12 + 2 unequal charges on the sphere S² with the Gaussian core exp(−3r²)

14 classical particles lie on the unit sphere in ℝ³: 12 of kind A with charge q = 1 and 2 of kind B with charge q = 3. A pair at chord distance r has the energy qq′ times exp(−3r²). Enclose the lowest total energy E₀.

Bounds are rounded outwards (lower ones down, upper ones up). Unless stated otherwise, gaps come from the printed bounds.

With t = x·y = 1 − r²/2, two unit charges have f(t) = exp(6t − 6). The zonal polynomials of S² are P₁ = t, P₂ = (3t² − 1)/2, P₃ = (5t³ − 3t)/2, P₄ = (35t⁴ − 30t² + 3)/8, … By the addition theorem, Σ_ij z_i z_j P_k(t_ij) ≥ 0 for any weights z.

First take z = q. Then any h = Σ c_k P_k ≤ f with c₁, c₂, … ≥ 0 gives E₀ ≥ [324c₀ − 30h(1)]/2, as Σq = 18 and Σq² = 30. That is the Delsarte–Yudin problem for M = 54/5 ≈ 10.8 equal particles. If their low multipoles vanished, a particle's partners would have Σ t^j = M⟨t^j⟩ − 1, with the uniform average ⟨t^j⟩, that is −1, 2.6, −1, 1.16, −1, … The best h of degree m touches f at the nodes t of their Gauss or Radau rule, with weights w, and proves 15 Σ w f. The table uses the unrounded t and w.
m | t (w) | f(t) | lower bound
1 | −0.102 (9.8) | 0.001344 | 0.19
2 | −1 (2.35), 2/11 (7.45) | 6.144×10⁻⁶, 0.007379 | 0.82
3 | −0.654 (4.46), 0.360 (5.34) | 4.900×10⁻⁵, 0.02147 | 1.72
4 | −1 (0.77), −1/2 (4.27), 2/5 (4.76) | 6.144×10⁻⁶, 0.0001234, 0.02732 | 1.959

A single h touches f at the same t for all pairs, whatever their charges. Instead give pairs of the kinds a and b their own h_ab = c_ab + Σ G_k[a, b] P_k ≤ f. If the matrices G_k are positive semidefinite, each multipole term T_k = ½ Σ_ij q_i q_j G_k[a_i, a_j] P_k(t_ij) is nonnegative, and E is a constant plus Σ_pairs qq′(f − h_ab) + Σ T_k. A certificate of degree 4, checked in interval arithmetic, is
h_AA = 0.053336 + 0.13774 P₁ + 0.14589 P₂ + 0.10057 P₃ + 0.03909 P₄
h_AB = 0.036132 + 0.08468 P₁ + 0.08199 P₂ + 0.04635 P₃ + 0.01291 P₄
h_BB = 0.02308 + 0.05206 P₁ + 0.04608 P₂ + 0.02137 P₃ + 0.00427 P₄
The G_k pass an exact positivity test, with determinants 4.2×10⁻⁸, 2.5×10⁻⁷, 8.6×10⁻⁷, 2.5×10⁻⁷. The constant is qq′c_ab for each pair, less ½q² Σ_k G_k[a, a] for each particle:
E₀ ≥ 66 × 0.053336 + 72 × 0.036132 + 9 × 0.02308 − 6 × 0.42329 − 9 × 0.12378 = 2.67564.

Semidefinite programs give the best certificates. The middle columns are the dual optimum's nearest shell with at least 0.05 partners, as t (partners), and are uncertified.
degree | A around A | A around B | B around B | lower bound | seconds
1 | −0.048 (11) | −0.125 (12) | −0.203 (1) | 0.21 | 0.05
2 | 0.26 (8.42) | 0.149 (8.75) | 0.039 (1) | 0.94 | 0.07
4 | 0.556 (4.61) | 0.343 (5.95) | 0.19 (0.68) | 2.676 | 0.1
5 | 0.577 (4.23) | 0.378 (5.09) | 0.219 (1) | 2.8392 | 0.2
6 | 0.574 (4.27) | 0.395 (4.68) | 0.26 (1) | 2.86505 | 0.2
10 | 0.575 (4.06) | 0.397 (5.67) | 0.257 (0.26) | 2.869902 | 0.3
18 | 0.575 (4.05) | 0.397 (5.72) | 0.257 (0.23) | 2.870108 | 0.6

The best of 800 numerical descents (point group D6d) has its nearest pairs in these ranges (up to four in a row).
pairs | t (partners) | energy of all such pairs
A around A | 0.58 to 0.57 (4), −0.16 (2), −0.26 (2), −0.68 (1) | 1.8873212
A around B | 0.4 (6), −0.4 (6) | 0.9834207
B around B | −1 (1) | 0.0000553
So 2.870108 ≤ E₀ ≤ 2.870798. Relative to the upper bound, the gap is 32% with a single h of degree 4, and with matrices 93% at degree 1, 67% at 2, 6.8% at 4, 1.1% at 5, 0.20% at 6, 0.031% at 10 and 0.024% at 18.

From unrounded values, the last gap comes from T₉ (50%), f − h on AA pairs (23%), T₈ (8%), T₆ (6%) and other terms, each no larger (13% in all). In the degree-18 certificate, the top eigenvectors of G₁, G₂, …, times the charges, weight a B 1.76, 1.57, 1.23, 0.67, −0.21, −1.81 times as much as an A, against the charge ratio 3.